Ising triangular-lattice fragment of seven spins with a uniform cavity mode

With Pauli matrices X, Y, Z, and no cut-off on the quanta, whose energy is the unit,
H = h + a†a + gV(a + a†), g = 0.2,
h = 0.5(X₁ + X₂ + X₃ + X₄ + X₅ + X₆ + X₇) + Z₁Z₂ + Z₂Z₃ + Z₃Z₄ + Z₄Z₅ + Z₄Z₇ + Z₅Z₆ + Z₅Z₇ + Z₆Z₇,
V = X₁ + X₂ + X₃ + X₄ + X₅ + X₆ + X₇.
Enclose the lowest energy E.

Bounds are rounded outwards (lower ones down, upper ones up). Gaps come from the printed numbers.

h has the lowest level −6.620. With |A|² = A†A, dropping |a + gV|² leaves h − 0.04V² ≥ −7.424, where
V² = 7 + 2(X₁X₂ + X₁X₃ + X₁X₄ + X₁X₅ + X₁X₆ + X₁X₇ + X₂X₃ + X₂X₄ + X₂X₅ + X₂X₆ + X₂X₇ + X₃X₄ + X₃X₅ + X₃X₆ + X₃X₇ + X₄X₅ + X₄X₆ + X₄X₇ + X₅X₆ + X₅X₇ + X₆X₇).
The bound ignores the commutators
C = [h, V] = 2i(Y₁Z₂ + Z₁Y₂ + Y₂Z₃ + Z₂Y₃ + Y₃Z₄ + Z₃Y₄ + Y₄Z₅ + Z₄Y₅ + Y₄Z₇ + Z₄Y₇ + Y₅Z₆ + Z₅Y₆ + Y₅Z₇ + Z₅Y₇ + Y₆Z₇ + Z₆Y₇),
D = [V, C] = 8(Y₁Y₂ − Z₁Z₂ + Y₂Y₃ − Z₂Z₃ + Y₃Y₄ − Z₃Z₄ + Y₄Y₅ − Z₄Z₅ + Y₄Y₇ − Z₄Z₇ + Y₅Y₆ − Z₅Z₆ + Y₅Y₇ − Z₅Z₇ + Y₆Y₇ − Z₆Z₇),
C†C = 64 + 8(X₁X₂ + Y₁Y₃ + Z₁Z₃ + X₂X₃ + Y₂Y₄ + Z₂Z₄ + X₃X₄ + Y₃Y₅ + Z₃Z₅ + Y₃Y₇ + Z₃Z₇ + X₄X₅ + Y₄Y₅ + Z₄Z₅ + X₄X₇ + Y₄Y₇ + Z₄Z₇ + X₅X₆ + Y₅Y₆ + Z₅Z₆ + X₅X₇ + X₆X₇ + Y₆Y₇ + Z₆Z₇) + 16(Y₄Y₆ + Z₄Z₆ + Y₅Y₇ + Z₅Z₇) + 8(Y₁Z₂Y₃Z₄ + Y₁Z₂Z₃Y₄ + Z₁Y₂Y₃Z₄ + Z₁Y₂Z₃Y₄ + Y₁Z₂Y₄Z₅ + Y₁Z₂Z₄Y₅ + Z₁Y₂Y₄Z₅ + Z₁Y₂Z₄Y₅ + Y₁Z₂Y₄Z₇ + Y₁Z₂Z₄Y₇ + Z₁Y₂Y₄Z₇ + Z₁Y₂Z₄Y₇ + Y₁Z₂Y₅Z₆ + Y₁Z₂Z₅Y₆ + Z₁Y₂Y₅Z₆ + Z₁Y₂Z₅Y₆ + Y₁Z₂Y₅Z₇ + Y₁Z₂Z₅Y₇ + Z₁Y₂Y₅Z₇ + Z₁Y₂Z₅Y₇ + Y₁Z₂Y₆Z₇ + Y₁Z₂Z₆Y₇ + Z₁Y₂Y₆Z₇ + Z₁Y₂Z₆Y₇ + Y₂Z₃Y₄Z₅ + Y₂Z₃Z₄Y₅ + Z₂Y₃Y₄Z₅ + Z₂Y₃Z₄Y₅ + Y₂Z₃Y₄Z₇ + Y₂Z₃Z₄Y₇ + Z₂Y₃Y₄Z₇ + Z₂Y₃Z₄Y₇ + Y₂Z₃Y₅Z₆ + Y₂Z₃Z₅Y₆ + Z₂Y₃Y₅Z₆ + Z₂Y₃Z₅Y₆ + Y₂Z₃Y₅Z₇ + Y₂Z₃Z₅Y₇ + Z₂Y₃Y₅Z₇ + Z₂Y₃Z₅Y₇ + Y₂Z₃Y₆Z₇ + Y₂Z₃Z₆Y₇ + Z₂Y₃Y₆Z₇ + Z₂Y₃Z₆Y₇ + Y₃Z₄Y₅Z₆ + Y₃Z₄Z₅Y₆ + Z₃Y₄Y₅Z₆ + Z₃Y₄Z₅Y₆ + Y₃Z₄Y₅Z₇ + Y₃Z₄Z₅Y₇ + Z₃Y₄Y₅Z₇ + Z₃Y₄Z₅Y₇ + Y₃Z₄Y₆Z₇ + Y₃Z₄Z₆Y₇ + Z₃Y₄Y₆Z₇ + Z₃Y₄Z₆Y₇ + Y₄Y₅Z₆Z₇ + Y₄Z₅Z₆Y₇ + Z₄Y₅Y₆Z₇ + Z₄Z₅Y₆Y₇) + 16(Y₄Z₅Y₆Z₇ + Z₄Y₅Z₆Y₇).

Eigenstates have ⟨[H, Va]⟩ = ⟨(C − V)a − gV²⟩ = 0. Adding cg times this and its adjoint turns the square into |a + g(1 − c)V − gcC|², and leaves h − g²[(1 + c²)V² − c(1 − c)D + c²C†C]. Its lowest level, a lower bound on E for any c, is at least −7.346 at c = 0.05, −7.307 at 0.1, −7.307 at 0.15, −7.347 at 0.2 and −7.430 at 0.25 (near the best of eleven values tried, 50 ms in all). For c = 0.15 the operator is
h − 0.0409V² + 0.0051D − 0.0009C†C.

The adiabatic bound works with the coordinate q = (a + a†)/2 instead. The zero-point energy of an oscillator of frequency κ gives a†a ≥ (1 − κ²)q² − (1 − κ)/2, and what is left can be minimized at each q. The lowest level of h + 0.4qV is concave in q, so it lies above its chords, and its slope is at most 2.8 in size. At q = −1.6, −1.4, …, 1.6 it is at least −6.048, −6.009, −6.001, −6.025, −6.079, −6.165, −6.283, −6.434, −6.621, −6.846, −7.113, −7.421, −7.769, −8.152, −8.564, −8.999, −9.452. With κ = 0.2 the worst piece is −6.092 − 2.06q + 0.96q² − 0.4, at q ≈ 1.073, so E ≥ −7.598. A finer and wider grid gives −7.594 at κ = 0.2, and a coherent state at q = 1 gives E ≤ −7.151.

Ritz gives −6.939 with 1 quantum, −7.095 with 2, −7.205 with 4 and −7.223002 with 8. From below, E ≥ x if every 128×128 pivot Fₙ = h + n − x − (n + 1)g²VFₙ₊₁⁻¹V is positive, where a completed square shows Fₙ ≥ n/2 for large n. With that and Ritz at 21 quanta, E is in [−7.2230613, −7.2230612] (0.5 s). Relative to the shift from h's level (≈ 0.603) the gaps are 33% (square), 14% (commutator) and 62% (adiabatic).

uncertified means | h | V² | D | C†C
lowest level at c = 0 | −6.32 | 27.55 | 48.65 | 109.27
at c = 0.15 | −6.26 | 28.89 | 46.62 | 113.02
Ritz state, with ⟨a†a⟩ ≈ 0.93 | −6.20 | 29.07 | 45.85 | 117.22

As g varies, with the lower bounds on the left:
g | square | commutator (c) | adiabatic (κ) | E | coherent state
0.05 | −6.656 | −6.647 (0.15) | −6.763 (0.85) | [−6.643, −6.642] | −6.637
0.1 | −6.772 | −6.737 (0.15) | −6.942 (0.65) | [−6.718, −6.717] | −6.695
0.15 | −7.003 | −6.926 (0.15) | −7.187 (0.45) | [−6.879, −6.878] | −6.827
0.2 | −7.424 | −7.307 (0.15) | −7.594 (0.2) | [−7.224, −7.223] | −7.151
0.3 | −9.172 | −9.027 (0.1) | −9.403 (0.05) | [−8.949, −8.948] | −8.917
0.4 | −12.195 | −12.070 (0.05) | −12.497 (0.05) | [−12.016, −12.015] | −12.002